The saturation field of the spin-½ XXZ two-leg ladder

Each cell n ∈ ℤ has spins aₙ and bₙ of length ½ (ħ = 1), and

H = H₀ − h Sᶻ_total, with H₀ = Σₙ [−(aˣₙaˣₙ₊₁ + aʸₙaʸₙ₊₁) − (bˣₙbˣₙ₊₁ + bʸₙbʸₙ₊₁) − 2 (aᶻₙaᶻₙ₊₁ + bᶻₙbᶻₙ₊₁) + 1.5 (aˣₙbˣₙ + aʸₙbʸₙ) + 3 aᶻₙbᶻₙ].

Bracket h_sat, the least h at which the polarized state is a ground state.

Bounds and percentage ranges are rounded outwards (lower ends down, upper ends up). Excesses come from the printed numbers.

The polarized state has ⟨H₀⟩ = −2 × 2 × 1/4 + 3 × 1/4 = −0.25 per cell. A magnon (one spin lowered by a step) of momentum k costs an eigenvalue of h + T, where the Hermitian matrix T has

T_aa = 0.5 − cos k, T_bb = 0.5 − cos k, T_ab = 0.75.

With u = cos k, det(h + T) = (h − u + 1.25)(h − u − 0.25). This is (h − 1.25)(h + 0.25) at k = 0 and (h + 0.75)(h + 2.25) at k = π. Over all k, the largest root in h occurs at k = 0. Below it a magnon lowers the energy, so h_sat ≥ h₁ = 1.25, where det(h + T) = (u − 1)(u − 2.5).

For each spin let ν = ½ − Sᶻ and β = S⁺. Then, summing the quadratic form over sites, H = const + β†(h + T)β + V, with

V = Σₙ [−2 [ν(aₙ)ν(aₙ₊₁) + ν(bₙ)ν(bₙ₊₁)] + 3 ν(aₙ)ν(bₙ)].

At h = 1.25, with |A|² = A†A, β†(h + T)β = Σₙ [(1/2) |a⁺ₙ − a⁺ₙ₊₁|² + (1/2) |b⁺ₙ − b⁺ₙ₊₁|² + (3/4) |a⁺ₙ + b⁺ₙ|²]. Magnons attract through ν(aₙ)ν(aₙ₊₁) and ν(bₙ)ν(bₙ₊₁), so h₁ might not suffice.

N magnons that change H₀ by E prove h_sat ≥ −E/N. Each row below limits the span from the first magnon to the last, in sites ordered a₁, b₁, a₂, …, which cramps the larger N.

N | greatest span | states | momentum | mean span | h_sat ≥ | above h₁?
2 | 48 | 96 | 0 | 4.4 | 1.2941 | yes
3 | 24 | 552 | 0 | 6.0 | 1.3452 | yes
4 | 16 | 1120 | 0 | 7.4 | 1.3917 | yes
5 | 12 | 990 | 0 | 8.6 | 1.4191 | yes
6 | 12 | 1584 | 0 | 10.1 | 1.4309 | yes

The six magnons favour a₁a₂a₃a₄a₅a₆ (21%), b₁b₂b₃b₄b₅b₆ (21%) and b₁a₂a₃a₄a₅a₆ (4.2%), with the rest spread over other configurations. A matrix-product state of bond dimension 16 has ⟨H₀⟩ ≤ −1.90897 and ⟨Sᶻ⟩ ≥ 0.00000 per cell, which gives h_sat ≥ (−0.25 + 1.90897)/(1 − 0.00000) ≥ 1.6589.

From above, H is the sum of the translates of

K = −(aˣ₁aˣ₂ + aʸ₁aʸ₂) − (bˣ₁bˣ₂ + bʸ₁bʸ₂) − 2 (aᶻ₁aᶻ₂ + bᶻ₁bᶻ₂) + (3/4) (aˣ₁bˣ₁ + aʸ₁bʸ₁ + aˣ₂bˣ₂ + aʸ₂bʸ₂) + (3/2) (aᶻ₁bᶻ₁ + aᶻ₂bᶻ₂) − h[(1/2) (aᶻ₁ + aᶻ₂ + bᶻ₁ + bᶻ₂)],

whose polarized state lies below all its states with 1, 2, 3 and 4 magnons beyond h ≈ 1.250, 1.7792, 0.417 and 0.000, so h_sat ≤ 1.780. Longer runs of sites, and added terms that cancel between translates, give these upper bounds:

best cluster tried of each length | equal shares | best terms added | excess over 1.6589 | time
a₁…b₂ | 1.780 | 1.780 | 7.3% | 0.06 s
a₁…a₃ | 1.967 | 1.704 | 2.7% | 0.08 s
a₁…b₃ | 1.725 | 1.704 | 2.7% | 0.1 s
a₁…a₄ | 1.891 | 1.681 | 1.3% | 0.2 s
a₁…b₄ | 1.704 | 1.681 | 1.3% | 0.3 s
a₁…a₅ | 1.851 | 1.671 | 0.73% | 2 s

So 1.6589 ≤ h_sat ≤ 1.671, which exceeds h₁ by 32.7 to 33.7%. The lower bound comes from the matrix-product state, and the upper from the row a₁…a₅, by separate certificates that are not printed.

With coupling g on aᶻₙbᶻₙ, and 2, 3 and 4 magnons kept within spans of only 32, 16 and 10 sites, which can understate or hide their binding:

g | h₁ | reached at | from 2 to 4 magnons | best upper bound on a₁…b₄
0.75 | 0.125 | k = 0 | 0.2649 (N = 4) | 0.5657
1.5 | 0.5 | k = 0 | 0.6315 (N = 4) | 0.9358
4.5 | 2 | k = 0 | 2.1166 (N = 4) | 2.4268
6 | 2.75 | k = 0 | 2.8631 (N = 4) | 3.1746
9 | 4.25 | k = 0 | 4.3589 (N = 4) | 4.6720